Which operators carry a lower bound: 3 electrons in 6 orbitals of LiBe at 2.16 Å

LiBe, with its nuclei 2.16 Å apart along z. We keep 3 electrons in 6 localized ROHF/cc-pVDZ orbitals of the doublet, and freeze the other 4. Filled in the mean field: 1 = σ(Li–Be). Half filled: 2 = sp(Be). Empty: 3 = p(Li), 4 = σ*(Li–Be), 5 = outer σ(Li–Be), 6 = outer hybrid(Be). Outer orbitals lie beyond the valence shells.

Let a_p and b_p remove an up and a down electron from orbital p, and E_pq = a_p†a_q + b_p†b_q. Then H = Σ h_pq E_pq + ½ Σ (pq|rs) (E_pq E_rs − δ_qr E_ps) is defined by these rounded integrals, with h_pq = h_qp and (pq|rs) = (qp|rs) = (rs|pq). Any others are set to zero. That can drop small repulsion integrals, apart from their mean field, which we add to h. With that and the rounding, this H is only a model of the active space. Energies are in millihartree.
h11 = −901, h22 = −695, h33 = −467, h44 = −478, h55 = −321, h66 = −352, h12 = −22, h14 = 119, h15 = 37, h16 = −22, h25 = 26, h26 = 103, h45 = −20, h46 = 34, h56 = −10
(11|11) = 347, (11|22) = 266, (11|33) = 201, (11|44) = 282, (11|55) = 255, (11|66) = 285, (22|22) = 320, (22|33) = 157, (22|44) = 224, (22|55) = 286, (22|66) = 280, (33|33) = 216, (33|44) = 186, (33|55) = 158, (33|66) = 159, (44|44) = 246, (44|55) = 215, (44|66) = 237, (55|55) = 270, (55|66) = 255, (66|66) = 283
(12|12) = 38, (13|13) = 16, (14|14) = 51, (15|15) = 17, (16|16) = 30, (24|24) = 14, (25|25) = 54, (26|26) = 42, (34|34) = 24, (46|46) = 20, (56|56) = 18
(11|12) = −19, (11|14) = −72, (11|15) = −27, (11|16) = 22, (11|25) = −13, (11|26) = −63, (11|45) = −16, (11|46) = −17, (11|56) = −32, (22|12) = 41, (22|14) = −42, (22|15) = −25, (22|24) = 22, (22|25) = −66, (22|26) = −20, (22|45) = −12, (22|46) = 18, (33|12) = −29, (33|15) = −17, (33|24) = −20, (33|26) = −23, (33|45) = −16, (33|46) = −15, (33|56) = −16, (44|12) = −15, (44|14) = −52, (44|15) = −19, (44|16) = 15, (44|26) = −43, (44|45) = −13, (44|46) = −16, (44|56) = −19, (55|12) = 29, (55|14) = −37, (55|15) = −21, (55|24) = 16, (55|25) = −56, (55|26) = −27, (66|12) = 15, (66|14) = −57, (66|15) = −21, (66|16) = 13, (66|24) = 19, (66|25) = −32, (66|26) = −29, (66|56) = −12
(12|16) = −22, (12|24) = 12, (12|25) = −30, (12|46) = 20, (12|56) = 15, (13|23) = −12, (13|34) = 18, (14|24) = −13, (14|25) = 12, (14|26) = 27, (15|16) = −13, (16|25) = 12, (16|46) = −14, (23|34) = −14, (26|46) = 14

E₀ is the lowest energy of this finite-basis H for 3 electrons with total spin 1/2. ⟨H⟩ is linear in the moments γ_pq = ⟨E_pq⟩ and Γ(pq|rs) = ⟨E_pq E_rs⟩ − δ_qr γ_ps, the spin-free one- and two-electron reduced density matrices (RDMs). As H is real, we can take the state to be real, with γ_pq = γ_qp and Γ(pq|rs) = Γ(rs|pq) = Γ(qp|sr). Minimizing ⟨H⟩ over all values of the moments that meet a chosen set of necessary conditions is a semidefinite program, and gives a lower bound (the variational 2-RDM method, or bootstrap).

Our operators are the excitations E_pq, the triplet excitations M_pq = √6 b_p†a_q, the singlet pairs S_pq = b_q a_p + b_p a_q, the triplet pairs T_pq = √6 a_q a_p, the hole pairs S† and T†, and c_p = √2 a_p and c†. The square roots only clear fractions. Averaging a state over all directions of its spin leaves γ and Γ unchanged, so we always do so, for trial states too. Then γ and Γ determine the averages of our operators' products. Normal ordering gives
⟨E_pq†E_rs⟩ = δ_pr γ_qs + Γ(qp|rs)
⟨S_pq†S_rs⟩ = Γ(pr|qs) + Γ(ps|qr)
For holes, add 2δ_pq w_rs + 2δ_rs w_pq − δ_ps w_rq − δ_rq w_ps to each Γ(pq|rs), where w = δ − γ.

The N-representability conditions that we impose are:
- Sum rules, two for the number of electrons and one for the total spin: R = Σ γ_pp − 3, R_pq = Σ_r Γ(pq|rr) − 2γ_pq and V = Σ Γ(pq|qp) are zero.
- Box bounds: 0 ≤ γ_pp ≤ 2, 0 ≤ Γ(pp|qq) ≤ 4, and any other γ is within ±1 and Γ within ±2.
- ⟨A†A⟩ ≥ 0 for each single operator A above.
- The square O†O has ⟨O†O⟩ ≥ 0 for every real combination O of the operators in a chosen basis, so that their moment matrix ⟨A†B⟩ is positive semidefinite. It has a block for each type of operator, and the constant 1 counts as type E. Complete blocks give the P (S, T), Q (S†, T†) and G (E, M) conditions.

This H is small enough to diagonalize, so we do that first. To make a trial state, we take the main kets of the exact lowest state, and optimize and round their amplitudes. This trial state, which we don't normalize, gives an upper bound. In its kets, pq creates the singlet pair a_p†b_q† + a_q†b_p†, pp creates a_p†b_p†, and a lone p creates a_p†.
ψ = 200|11 2⟩ − 14|44 2⟩ − 7|14 6⟩ − 6|12 4⟩ − 6|22 6⟩ − 6|33 1⟩ − 6|33 2⟩ − 6|66 2⟩ + 5|12 5⟩ − 5|25 1⟩ − 5|44 1⟩ − 4|22 1⟩ − 3|11 4⟩ − 3|14 5⟩ − 3|55 2⟩ − 2|14 2⟩ − 2|16 5⟩ + 2|56 2⟩ + |12 6⟩ − |45 2⟩ + |46 2⟩
Its energy is U ≈ −1668.304, and its correlation energy, counted from its first ket, is 12.3. The orbitals hold 1.97, 1.00, 0.00, 0.02, 0.01 and 0.01 electrons, each rounded separately. By the gap we mean U minus the lower bound, and by a gain or loss a rise or fall of the lower bound. We also use E₀ to judge our progress and decide when to stop.

We start with all 157 operators in the basis. The bound is then −1669.667, and the gap is 1.363. Adding the T1 and T2 conditions as well, ⟨O†O + OO†⟩ ≥ 0 for every cubic O, would leave 0.240. The question is which of our operators the bound needs, if we let the gap grow to a limit of about 4.0. Choices are made before rounding, and ties or very near ties are broken arbitrarily. Gains, losses and computed bounds follow from the rounded gaps, so a very small gain or loss shows as zero. Moments, matrix entries, weights and other diagnostics are each rounded from unrounded values, so they can disagree in the last digits, or show as zero when small. Numbers are computed in floating point unless they are called proved. Proved bounds are rounded outwards, and the windows between them come from the printed numbers, as do percentages. By the minimizer we mean the optimal moments, taken near their analytic centre if they aren't unique.

Leaving aside the smallest blocks:
block | operators | gap without it | gap with no other block
E | 37 | 8.98 | 32.0
M | 36 | 1.857 | 323
S | 21 | 8.83 | 2229
S† | 21 | 2.370 | 2797
T | 15 | 2.165 | 5926
T† | 15 | 1.363 | 5723

The dual solution is a certificate: it writes ⟨H⟩ as the bound plus nonnegative terms, such as weighted squares. A term's slack is its value in ψ, so the slacks add up to the gap and show where the bound, or ψ, falls short. In a tight certificate, an operator's square can therefore have a large weight only if the operator nearly annihilates ψ. A certificate's split into squares isn't unique, so squares that we quote in different places can come from different splits.

These are some of the certificate's main squares:
weight | operator | slack
124 | E14 + 0.58 E26 + 0.3 E16 + 0.28 + … | 0.16
81 | E25 + 0.66 E16 − 0.63 E12 − 0.4 E65 + … | 0.15
70 | M15 − 0.32 M16 − 0.16 M14 − 0.1 M45 + … | 0.09
68 | S33 + 0.1 S14 + 0.1 S44 − 0.09 S24 + … | 0.01
48 | M16 − 0.33 M14 − 0.24 M26 + 0.22 M25 + … | 0.09
33 | E12 + 0.73 E26 + 0.6 E65 + 0.57 E46 + … | 0.13
Since E14 takes an electron from the nearly empty σ*(Li–Be), it nearly annihilates ψ, and its square averages to only 0.016 there.
Since E25 takes an electron from the nearly empty outer σ(Li–Be), it nearly annihilates ψ, and its square averages to only 0.0065 there.

Losses from leaving out sum rules instead: the R_pp → 0.555; the other R_pq → 0.000; the spin rules → 0.156; all but R → 0.884.

We first remove the whole of blocks T†, c and c†, which leaves a gap of 1.363. We then try removing each operator in turn, and drop E23, E35, E53, E55, M34, M35, M36, M43, M52, M53, M63, S12†, S13†, S15†, S16†, S23†, S24†, S25†, S34†, S35†, S36†, S45† and S46†, which add little. That leaves a gap of 1.383. From here we remove one operator at a time. Removing an operator is like adding an infinite ε to its diagonal entry in the moment matrix. As ε grows, the bound falls at the rate Z, the operator's diagonal entry in the certificate's Gram matrix. But Z shrinks as other operators take over, at first over the range r = −Z/(dZ/dε). So Zr is a rough guide to the loss. It is usually too low, and far too low if the others can't take over fully. One extra solve gives Z and r for every operator, from the interior-point solver's Hessian on the central path at a barrier weight of gap/200. The first time, we try every removal by solving again. After that we try the four with the least Zr, five at random, and those that lost least when last tried. We take the one that loses least, and the tables show it with a random sample of the others that we tried.

Next we remove these, with the gap after each: M23 → 1.383; M13 → 1.384; M31 → 1.384; M32 → 1.384; E36 → 1.384; E63 → 1.385; E34 → 1.387; E43 → 1.387; M44 → 1.393; E15 → 1.400.

With 97 operators left, the gap is 1.400. We try 10 removals, and show 6.
operator | Z | r | Zr | loss
E54 | 0.82 | 0.012 | 0.010 | 0.009
E66 | 4.1 | 0.0027 | 0.011 | 0.011
M33 | 2.1 | 0.0047 | 0.010 | 0.009
M64 | 0.65 | 0.019 | 0.012 | 0.010
S13 | 21 | 0.0049 | 0.10 | 0.204
S33† | 0.017 | 2.1 | 0.036 | 0.043
We remove E54, which moves an electron from σ*(Li–Be) to outer σ(Li–Be).

Next we remove these, with the gap after each: M33 → 1.418; M56 → 1.425; M66 → 1.432; M55 → 1.439; M65 → 1.447; M12 → 1.453.

With 90 operators left, the gap is 1.453. We try 11 removals, and show 6.
operator | Z | r | Zr | loss
E32 | 0.047 | 0.51 | 0.024 | 0.040
E56 | 2.3 | 0.0059 | 0.014 | 0.012
E62 | 0.77 | 0.71 | 0.55 | 0.864
M21 | 0.10 | 1.3 | 0.13 | 0.189
M26 | 1.8 | 0.0074 | 0.013 | 0.021
S14† | 1.0 | 0.016 | 0.016 | 0.011
We remove S14†, which puts a singlet pair into σ(Li–Be) and σ*(Li–Be).

Next we remove these, with the gap after each: M64 → 1.476; M46 → 1.483; S56† → 1.495; E56 → 1.509; E66 → 1.526; M54 → 1.542.

With 83 operators left, the gap is 1.542. We try 9 removals, and show 8.
operator | Z | r | Zr | loss
E22 | 15 | 0.010 | 0.15 | 0.315
E42 | 0.39 | 0.94 | 0.37 | 0.740
M26 | 1.6 | 0.0079 | 0.013 | 0.017
M45 | 1.2 | 0.012 | 0.014 | 0.012
M62 | 0.014 | 2.2 | 0.031 | 0.059
S35 | 34 | 0.00054 | 0.018 | 0.051
S36 | 33 | 0.00070 | 0.023 | 0.135
S45 | 51 | 0.0035 | 0.18 | 0.468
We remove M45, which moves an electron from outer σ(Li–Be) to σ*(Li–Be) and flips its spin.

With 82 operators left, the gap is 1.554. We try 10 removals, and show 7.
operator | Z | r | Zr | loss
E31 | 0.052 | 1.0 | 0.052 | 0.101
M14 | 19 | 0.013 | 0.25 | 0.247
M24 | 0.80 | 0.019 | 0.015 | 0.017
M25 | 3.1 | 0.0062 | 0.019 | 0.029
M26 | 1.5 | 0.0090 | 0.014 | 0.019
S26† | 0.050 | 0.58 | 0.029 | 0.030
S55† | 0.010 | 2.3 | 0.023 | 0.021
We remove M24, which moves an electron from σ*(Li–Be) to sp(Be) and flips its spin.

Next we remove these, with the gap after each: M26 → 1.582; S55† → 1.603; M25 → 1.624; S66† → 1.657.

With 77 operators left, the gap is 1.657. We try 12 removals, and show 6.
operator | Z | r | Zr | loss
E21 | 1.7 | 0.70 | 1.2 | 1.294
E32 | 0.054 | 0.55 | 0.030 | 0.050
E51 | 0.026 | 1.2 | 0.031 | 0.052
S35 | 36 | 0.00056 | 0.020 | 0.111
S36 | 34 | 0.00069 | 0.023 | 0.162
S26† | 0.049 | 0.59 | 0.029 | 0.033
We remove S26†, which puts a singlet pair into sp(Be) and outer hybrid(Be).
The new minimizer has Γ(12|12) = −0.011 (0.000 in ψ; coefficient 38 in ⟨H⟩, counting every term with this moment). For A = S11†, B = S22†, C = S44† and D = S26†,
⟨A†A⟩ = 4 − 4γ11 + 2Γ(11|11) = 0.04923
⟨A†B⟩ = 2Γ(12|12) = −0.02188, ⟨B†B⟩ = 4 − 4γ22 + 2Γ(22|22) = 0.02348
⟨A†C⟩ = 2Γ(14|14) = −0.3158, ⟨B†C⟩ = 2Γ(24|24) = 0.0034, ⟨C†C⟩ = 4 − 4γ44 + 2Γ(44|44) = 3.951
⟨A†D⟩ = 2Γ(12|16) = 0.0736, ⟨B†D⟩ = −2γ26 + 2Γ(22|26) = −0.0039, ⟨C†D⟩ = 2Γ(24|64) = −0.004, ⟨D†D⟩ = 2 − γ22 − γ66 + Γ(22|66) + Γ(26|62) = 1.00
So O = A + 0.9B + 0.08C − 0.07D has ⟨O†O⟩ = −0.00076, against 0.025 in ψ.

With 76 operators left, the gap is 1.690. We try 11 removals, and show 8.
operator | Z | r | Zr | loss
E16 | 77 | 0.0069 | 0.53 | 3.70
E32 | 0.054 | 0.55 | 0.030 | 0.049
E64 | 2.5 | 0.010 | 0.025 | 0.060
S12 | 1.1 | 0.71 | 0.78 | 2.61
S15 | 117 | 0.011 | 1.3 | 1.219
S36 | 34 | 0.00072 | 0.024 | 0.162
S33† | 0.013 | 2.2 | 0.029 | 0.031
T26 | 36 | 0.015 | 0.54 | 0.375
We remove S33†, which puts a singlet pair into p(Li).
The new minimizer has Γ(12|12) = −0.012 (0.000 in ψ; coefficient 38 in ⟨H⟩). For A = S11†, B = S22†, C = S44† and D = S33†,
⟨A†A⟩ = 4 − 4γ11 + 2Γ(11|11) = 0.0486
⟨A†B⟩ = 2Γ(12|12) = −0.0240, ⟨B†B⟩ = 4 − 4γ22 + 2Γ(22|22) = 0.0241
⟨A†C⟩ = 2Γ(14|14) = −0.315, ⟨B†C⟩ = 2Γ(24|24) = 0.004, ⟨C†C⟩ = 4 − 4γ44 + 2Γ(44|44) = 3.95
⟨A†D⟩ = 2Γ(13|13) = −0.142, ⟨B†D⟩ = 2Γ(23|23) = 0.004, ⟨C†D⟩ = 2Γ(34|34) = 0.02, ⟨D†D⟩ = 4 − 4γ33 + 2Γ(33|33) = 3.99
So O = A + 0.9B + 0.08C + 0.03D has ⟨O†O⟩ = −0.0042, against 0.026 in ψ.

With 75 operators left, the gap is 1.721. We try 12 removals, and show 6.
operator | Z | r | Zr | loss
E32 | 0.055 | 0.56 | 0.031 | 0.049
E64 | 2.4 | 0.010 | 0.024 | 0.058
S15 | 116 | 0.011 | 1.3 | 1.215
S36 | 34 | 0.00073 | 0.025 | 0.161
S44† | 0.047 | 1.7 | 0.080 | 0.135
T12 | 0.16 | 1.6 | 0.26 | 0.303
We remove E32, which moves an electron from sp(Be) to p(Li).
The new minimizer has Γ(13|31) = −0.0026 (−0.0009 in ψ; coefficient 16 in ⟨H⟩) and Γ(13|13) = −0.071 (−0.059 in ψ; coefficient 16 in ⟨H⟩). For A = E13, B = E31 and C = E32,
⟨A†A⟩ = γ33 + Γ(13|31) = 0.0026
⟨A†B⟩ = Γ(13|13) = −0.071, ⟨B†B⟩ = γ11 + Γ(13|31) = 1.96
⟨A†C⟩ = Γ(13|23) = 0.034, ⟨B†C⟩ = γ12 + Γ(13|32) = 0.03, ⟨C†C⟩ = γ22 + Γ(23|32) = 0.99
So O = A + 0.04B − 0.04C has ⟨O†O⟩ = −0.0012, against 0.00031 in ψ.

Next we remove these, with the gap after each: E45 → 1.819; E51 → 1.866; E64 → 1.914.

With 71 operators left, the gap is 1.914. We try 10 removals, and show 6.
operator | Z | r | Zr | loss
E11 | 16 | 0.017 | 0.27 | 0.451
E31 | 0.058 | 1.0 | 0.058 | 0.088
M62 | 0.014 | 2.3 | 0.032 | 0.052
S12 | 1.1 | 0.77 | 0.85 | 48.3
S35 | 41 | 0.00066 | 0.027 | 0.255
S36 | 35 | 0.00080 | 0.028 | 0.178
We remove M62, which moves an electron from sp(Be) to outer hybrid(Be) and flips its spin.

Next we remove these, with the gap after each: E13 → 2.054; E31 → 2.054; E33 → 2.116.

With 67 operators left, the gap is 2.116. We try 14 removals, and show 8.
operator | Z | r | Zr | loss
1 | 18 | 0.0040 | 0.072 | 0.095
E46 | 11 | 0.0072 | 0.079 | 0.157
S12 | 1.3 | 0.68 | 0.88 | 48.4
S35 | 48 | 0.00069 | 0.033 | 0.443
S36 | 35 | 0.00079 | 0.028 | 0.197
S44† | 0.049 | 1.8 | 0.088 | 0.138
T23 | 19 | 0.031 | 0.59 | 0.653
T34 | 28 | 0.0046 | 0.13 | 0.294
We remove the constant. That makes E22 matter more: its loss rises from 4.53 to 20.33.

Next we remove these, with the gap after each: E46 → 2.350; S44† → 2.501; M21 → 2.690.

With 63 operators left, the gap is 2.690. We try 14 removals, and show 8.
operator | Z | r | Zr | loss
E42 | 0.33 | 1.0 | 0.33 | 0.67
E44 | 5.0 | 0.038 | 0.19 | 0.31
E65 | 11 | 0.0089 | 0.10 | 0.221
M22 | 0.20 | 1.4 | 0.28 | 0.48
M42 | 0.070 | 1.3 | 0.091 | 0.164
S35 | 46 | 0.0010 | 0.046 | 2.45
T12 | 0.19 | 2.1 | 0.40 | 0.62
T45 | 33 | 0.0077 | 0.25 | 1.19
We remove M42, which moves an electron from sp(Be) to σ*(Li–Be) and flips its spin.

Next we remove these, with the gap after each: E65 → 3.03; M41 → 3.19; M14 → 3.25.

With 59 operators left, the gap is 3.25. We try 11 removals, and show 8.
operator | Z | r | Zr | loss
E44 | 1.9 | 0.038 | 0.072 | 0.16
E61 | 0.44 | 1.7 | 0.75 | 1.37
E62 | 0.74 | 0.76 | 0.56 | 1.00
S15 | 98 | 0.0075 | 0.74 | 89.7
S35 | 59 | 0.0011 | 0.065 | 4.95
S36 | 44 | 0.0010 | 0.044 | 7.71
S55 | 68 | 0.017 | 1.2 | 76.1
T15 | 35 | 0.076 | 2.7 | 88.4
We remove E44, which counts the electrons in σ*(Li–Be).

With 58 operators left, the gap is 3.41. We try 10 removals, and show 8.
operator | Z | r | Zr | loss
E12 | 62 | 0.38 | 24 | 57.1
E62 | 0.77 | 0.75 | 0.58 | 1.01
M11 | 1.6 | 0.031 | 0.050 | 0.37
M22 | 0.077 | 1.3 | 0.10 | 0.18
M51 | 0.069 | 4.5 | 0.31 | 0.34
S24 | 52 | 0.094 | 4.9 | 125.7
S36 | 44 | 0.0010 | 0.044 | 7.66
T13 | 13 | 0.32 | 4.2 | 164.1
We remove M22, which flips the spin in sp(Be).

Next we remove these, with the gap after each: M16 → 3.79; M61 → 3.82; M51 → 3.84; M11 → 3.99; M15 → 3.99.

Every removal that we try now would take the gap past our limit, so we stop. A check of all the removals shows that the cheapest, of E42, would raise it to 4.67. We end with these 52 operators, for which the bound is −1672.29 and the gap is 3.99:
Complete blocks: S, T
Block E: E11, E12, E14, E16, E21, E22, E24, E25, E26, E41, E42, E52, E61, E62
Block S†: S11†, S22†

Losses don't add. Two operators that can stand in for each other lose more together than the sum, and two that need each other lose less. We try a random 40 of the 872 pairs that share an orbital or a block. These are the three that lose most relative to the sum, the two that lose least, and three more at random:
A | B | without A | without B | without both
E11 | E62 | 57.7 | 1.06 | 58.2
E21 | E25 | 3.87 | 2.59 | 4.10
E25 | S26 | 2.59 | 42.3 | 185.2
S15 | S34 | 127.4 | 315 | 394
S23 | S36 | 245.0 | 20.78 | 249.5
S24 | T24 | 125.8 | 9.01 | 362
S26 | S45 | 42.3 | 106.1 | 410
S36 | T36 | 20.78 | 20.78 | 20.78

The sum-of-squares certificate for the conditions that we chose, rounded to rational numbers and verified in exact arithmetic, proves E₀ ≥ −1672.30. These are some of its main squares:
weight | operator | slack
178 | S56 − 0.08 S66 + 0.07 S25 + 0.06 S45 + … | 0.40
142 | E16 + 0.59 E25 − 0.23 E24 − 0.14 E12 + … | 0.28
130 | T25 − 0.16 T24 + 0.1 T15 − 0.09 T56 + … | 0.18
123 | E14 + 0.51 E26 + 0.13 E25 + 0.12 E22 + … | 0.31
79 | E25 − 0.49 E12 + 0.2 E26 − 0.2 E24 + … | 0.24
50 | E12 + 0.6 E26 + 0.56 E22 − 0.3 E11 + … | 0.59
To see why E22 and E11 go together, note that E22|11 2⟩ = 0.5 E11|11 2⟩. So this ket of ψ is annihilated by E22 − 0.5 E11. Its square averages to 0.014 in ψ, against 1.0 for E22 alone.

With the trial state, we have proved −1672.30 ≤ E₀ ≤ −1668.30, a window of 4.00, or 33% of ψ's correlation energy. Our earlier diagonalization gave E₀ ≈ −1668.50, so the lower bound is off by 3.80 and the upper by 0.20.